Diffusion coefficient of an exclusion process with neighbour-dependent hopping

Each site of an infinite chain is empty (0) or holds a particle (1). Strings of adjacent sites change at these rates:
0100 ⇌ 0010: 1 both ways
0101 ⇌ 0011: 1 both ways
1100 ⇌ 1010: 4 both ways
In equilibrium the sites are independent, and 0, 1 have probabilities 1/4, 3/4. Particles are conserved, so there is no gap: if nothing else is conserved, hydrodynamics predicts that a wave of small wave number k relaxes at the rate Dk². Bound the Green–Kubo coefficient D.

Bounds are rounded outwards (lower ones down, upper ones up). Percentages come from the printed bounds, and the one after “at least” is rounded down.

The density is 3/4, and the particle number's variance per site is χ = 3/16. By the Varadhan–Spohn formula, Dχ is the infimum of ΣPc(d + δG)². The sum is over the forward moves, of probability P, rate c and particle displacement d, and δG is the change in any weighted count G of local patterns. G = 0 gives Dχ ≤ (3/256) + (9/256) + (9/256)(4) = 3/16, so D ≤ 1.

Upper bounds. Let N count a pattern, with * for any site. Scaling one count optimally removes b²/A, where b = ΣPc·d·δG and A = ΣPc·δG². For G = N(11), the flux Pc splits by (d, δG) as (1, −1): 9/64, (1, 0): 3/256, (1, 1): 9/256. The best distinct gains from a pattern of up to 4 sites that contains no 0, alone or less its mirror image:
G | b | A | D ≤
N(11) | −27/256 | 45/256 | 0.6625
N(1*1) | 27/256 | 63/256 | 0.7590
N(111) | −81/1024 | 135/1024 | 0.7469
N(11*1) | 27/1024 | 405/8192 | 0.9250
N(1111) | −243/4096 | 405/4096 | 0.8102
N(1*11) − N(11*1) | −27/512 | 405/4096 | 0.8500
Together, N(11) and N(1*11) − N(11*1) have A = [[720,162], [162,405]]/4096 and b = (−27/256, −27/512). The weights −A⁻¹b = (48/91, 88/273) remove b·A⁻¹b, and give D ≤ 0.6127.

Lower bounds. Take other reversible rates a, of either sign, on the same moves, such that forward minus backward rates in a window equal h(window less its last site) − h(window less its first). Then ΣPa·δG = 0 for every G, and Cauchy–Schwarz gives Dχ ≥ (ΣPad)²/Σ(Pa²/c).
With each rule padded to 4 sites, take a = 2 for 0100→0010, 1 for 0101→0011, 1 for 1100→1010. Then h = 2[*1*] − [*11] + [1*1] − [11*], where brackets test a pattern. So Dχ ≥ (3/32)²/(93/1024), and D ≥ 16/31.
With each rule padded to 6 sites, take a = 1 for 001000→000100, 2 for 001001→000101, 2 for 101000→100100, 3 for 101001→100101, 1 for 001010→000110, 1 for 001011→000111, 2 for 101010→100110, 2 for 101011→100111, 1 for 011000→010100, 2 for 011001→010101, 1 for 111000→110100, 2 for 111001→110101. Then h = [**1**] + [**1*1] − [**111] − [*1**1] + [*1*1*] + [*1*11] − [*111*] − [1**1*] + [1*1**] + [11*1*] − [111**]. So Dχ ≥ (39/256)²/(903/4096), and D ≥ 169/301.

Optimizing over all patterns, or all such rates, within a window:
sites | independent choices of a | D ≥ | D ≤ | seconds
2 | – | – | 0.6625 | 0.01
3 | – | – | 0.6625 | <0.01
4 | 1 | 0.5161 | 0.6007 | <0.01
5 | – | – | 0.6000 | 0.01
6 | 2 | 0.56147 | 0.5978 | 0.03
7 | – | – | 0.5974 | 0.2
8 | 5 | 0.5924 | 0.5969 | 0.5
10 | 14 | 0.5951 | – | 1

So 0.5951 ≤ D ≤ 0.5969, a width of 0.30% of the upper bound. The uncorrelated estimate G = 0 is too high by at least 67%. With the same rates at other densities (a on 8 sites, G on 7):
density | bound from G = 0 | D ≥ | D ≤
1/4 | 1.500 | 1.079 | 1.091
1/2 | 1.500 | 0.9142 | 0.9307
9/10 | 0.4600 | 0.2825 | 0.2830
27/28 | 0.1735 | 0.1092 | 0.1093